A moment bootstrap for the Kondo lattice model on the frustrated diamond chain at n = 1

Spin-½ electrons move on an infinite one-dimensional lattice with sites A, B and C in each cell. Each site i also has a localized spin ½, labelled i′. Each cell's bonds, with the far end's cell offset in brackets, are of two types:
  α (sides): A–B, A–C, B–A(1), C–A(1), with t = 1
  β (short diagonals): B–C, with t = 0.8
Coordination numbers are 4 for A, and 3 for B and C.

  H = −Σ_bonds t T_ij + Σ_sites J_K S_i·S_i′,

with T_ij = Σ_σ (c†_iσ c_jσ + h.c.), n_i = n_i↑ + n_i↓ and S_i the spin at i. Here J_K = 1. There is n = 1 electron per site, and e is the ground-state energy per site. Which families of operators raise the lower bound on e most?

Bounds on e are rounded outwards (lower ones down, upper ones up). Gaps and percentages come from the rounded bounds.

For any operators O_a, the matrix ⟨O_a† O_b⟩ is positive semidefinite. The expectation values (moments) of a ground state averaged over the symmetries of H obey this. So the least energy of all symmetric moments that do, and that have the given density, is a lower bound, which a sum of squares certifies. Sites are named by position, so B1 is site B of cell 1. The equations of motion
  [c↑(A1), H] = −[c↑(B0) + c↑(C0) + c↑(B1) + c↑(C1)] + 0.5(S(A1′)·σ c(A1))↑,
  [c↑(B0), H] = −[c↑(A0) + c↑(A1)] − 0.8 c↑(C0) + 0.5(S(B0′)·σ c(B0))↑
suggest which O to try, with σ the Pauli matrices.

Positive density matrices on single bonds, kept throughout, give e ≥ −3.23447. At that optimum the amplitudes g = ⟨c†_i↑ c_j↑⟩ around the unprimed orbital of site A have Σg² = 4 × 0.4937² ≈ 0.975, above Pauli's limit ⟨n↑⟩(1 − ⟨n↑⟩) = 0.500 × 0.500 ≈ 0.250. Operators are taken from windows: those of radius 0 to 3, counted in bonds, around the sites A0 B0 C0 hold 3, 6, 9 and 12 sites. Taking as O every c_i and c†_i in the largest window gives −1.97648. That optimum has Σg² = 4 × 0.210² ≈ 0.176. The orbital is empty, spin up, spin down or doubly occupied with probabilities 0.0639, 0.4361, 0.4361 and 0.0639, for which Cauchy–Schwarz allows 0.4361(√0.0639 + √0.0639)² ≈ 0.111, so no state has these moments. Adding b_iσ = (2n_i,−σ − 1)c_iσ and S_i′ c_i gives −1.58758. With windows of radius 0, 1, 2 and 3 this bound is −2.13704, −1.63409, −1.59473 and −1.58758.

Upper bounds come from trial states. Uncorrelated sites, filled at random so as to minimize just the on-site terms, have energy −0.75. A Fermi sea among frozen local spins in a quadrupled cell (a net spin of 0.03 per site, densities that differ by up to 0.34 on equivalent sites) gives e ≤ −1.38700. Matrix-product states of bond dimension 16, 40 and 100 give e ≤ −1.49598, −1.52976 and −1.53768. A gap is the distance from a lower bound to −1.53768, relative to the energy −0.75 + 1.53768 = 0.78768 gained over the uncorrelated sites.

Each round now tries every remaining family and keeps the best. One-site operators fill the window of radius 1, and the others that of radius 0, which has 3 bonds. Here a pair i, j is a bond; a triple i, j, k is any three connected sites; ñ_i = n_i − 1. Adjoints and all spin components are included, and an index may be primed. A ground state also has ⟨[H, O]⟩ = 0, which is tried for number-conserving O of low degree whose equation needs no new moments. Each entry is the rise of the rounded lower bound, in percent of the distance 0.04990 from −1.58758 to the upper bound, and 0 stands for anything under 0.05.
family | new moments at first | round 1 | round 2 | round 3 | round 4 | round 5 | round 6
{n_i, n_i², S_i S_i′, S_i, c†_i c_j} | 85 | 0 | 0 | 0 | 1.4 | 0.9 | 0.8
{c_i c_i, c_i c_j} | 14 | 0 | 0 | 0 | 0 | 0 | 0
ñ_i c_j | 80 | 13.1 | 3.7 | 0.1 | 0.2 | 1.2 | kept
S_i c_j | 218 | 24.5 | kept | kept | kept | kept | kept
c†_i c_j c_j | 83 | 3.3 | 1.4 | 0.3 | 0.5 | 0.7 | 1.9
S_i S_j | 26 | 0 | 0 | 0 | 0 | 0 | 0
{c†_i b_j, b†_i b_j} | 26 | 0 | 0 | 0 | 0 | 0 | 0
S_i b_j | 230 | 9.5 | 9.0 | kept | kept | kept | kept
c†_i c_j c_k | 114 | 0 | 0.1 | 0.1 | 1.6 | kept | kept
⟨[H, O]⟩ = 0 | 0 | 0.3 | 1.0 | 1.1 | kept | kept | kept
Once ⟨[H, O]⟩ = 0 is in, the gain from c†_i c_j c_k grows from 0.1% to 1.6%. Once ⟨[H, O]⟩ = 0 is in, the gain from {n_i, n_i², S_i S_i′, S_i, c†_i c_j} grows from 0% to 1.4%. Most of what ñ_i c_j offered in round 1 is also supplied by S_i c_j. Most of what ñ_i c_j offered in round 2 is also supplied by S_i b_j.

In the ladder each row adds to those above it. The last columns are some uncertified means at one optimum. Sums and limits use their unrounded values.
added | moments | largest matrix | seconds for this solve alone | lower bound | gap | S_i·S_i′ on A | S_i·S_i′ on B and C | T_ij on α | T_ij on β | Σg² | its Cauchy–Schwarz limit
bonds only | 88 | 10 | <0.1 | −3.23447 | 215% | −0.075 | −0.075 | 1.975 | 1.975 | 0.975 | 0.250
c_i | 100 | 12 | <0.1 | −1.97648 | 56% | −0.633 | −0.633 | 0.840 | 0.840 | 0.176 | 0.111
{b_i, S_i′ c_i} | 181 | 36 | 0.1 | −1.58758 | 6.3% | −0.304 | −0.404 | 0.783 | 0.650 | 0.153 | 0.231
S_i c_j | 399 | 48 | 0.2 | −1.57534 | 4.8% | −0.295 | −0.409 | 0.785 | 0.589 | 0.154 | 0.234
S_i b_j | 638 | 60 | 0.6 | −1.57085 | 4.2% | −0.293 | −0.395 | 0.786 | 0.607 | 0.154 | 0.235
⟨[H, O]⟩ = 0 | 638 | 60 | 0.5 | −1.57030 | 4.1% | −0.298 | −0.395 | 0.782 | 0.621 | 0.153 | 0.235
c†_i c_j c_k | 756 | 66 | 0.8 | −1.56952 | 4.0% | −0.303 | −0.396 | 0.777 | 0.631 | 0.151 | 0.234
ñ_i c_j | 833 | 72 | 1 | −1.56892 | 4.0% | −0.302 | −0.397 | 0.778 | 0.622 | 0.151 | 0.234
c†_i c_j c_j | 910 | 78 | 1 | −1.56799 | 3.8% | −0.304 | −0.399 | 0.777 | 0.621 | 0.151 | 0.234
all the others at once | 1128 | 78 | 2 | −1.56761 | 3.8% | −0.304 | −0.400 | 0.776 | 0.618 | 0.150 | 0.234
A spin with four neighbours has Σ_j S_i·S_j ≥ −1.5. In the row 'bonds only', the unprimed orbital of site A holds a spin with probability 0.512, which allows −0.768, yet the sum is −1.485. The later rows respect this to 0.01 on that orbital.

From the bound −1.56799 after round 6, leaving out c_i costs 0.26108; {b_i, S_i′ c_i} costs 0.21966; S_i c_j costs 0.01089; S_i b_j costs 0.00268; ⟨[H, O]⟩ = 0 costs 0.00223; ñ_i c_j costs 0.00117; c†_i c_j c_j costs 0.00093; c†_i c_j c_k costs 0.00093.

The gap 0.02993 of the best bound splits among the terms of H by the difference of their uncertified means:
term | coefficient per site | mean in the bound | in the best trial state | part of the gap
S_i·S_i′ on A | 1/3 | −0.30411 | −0.26498 | 0.0130
S_i·S_i′ on B and C | 2/3 | −0.40039 | −0.39516 | 0.0035
T_ij on α bonds | −4/3 | 0.77584 | 0.76517 | 0.0142
T_ij on β bonds | −4/15 | 0.61821 | 0.62136 | −0.0008

Result: −1.56761 ≤ e ≤ −1.53768, a gap of 3.8%. The best mean-field energy found, −1.38700, is too high by 0.15068 to 0.18061.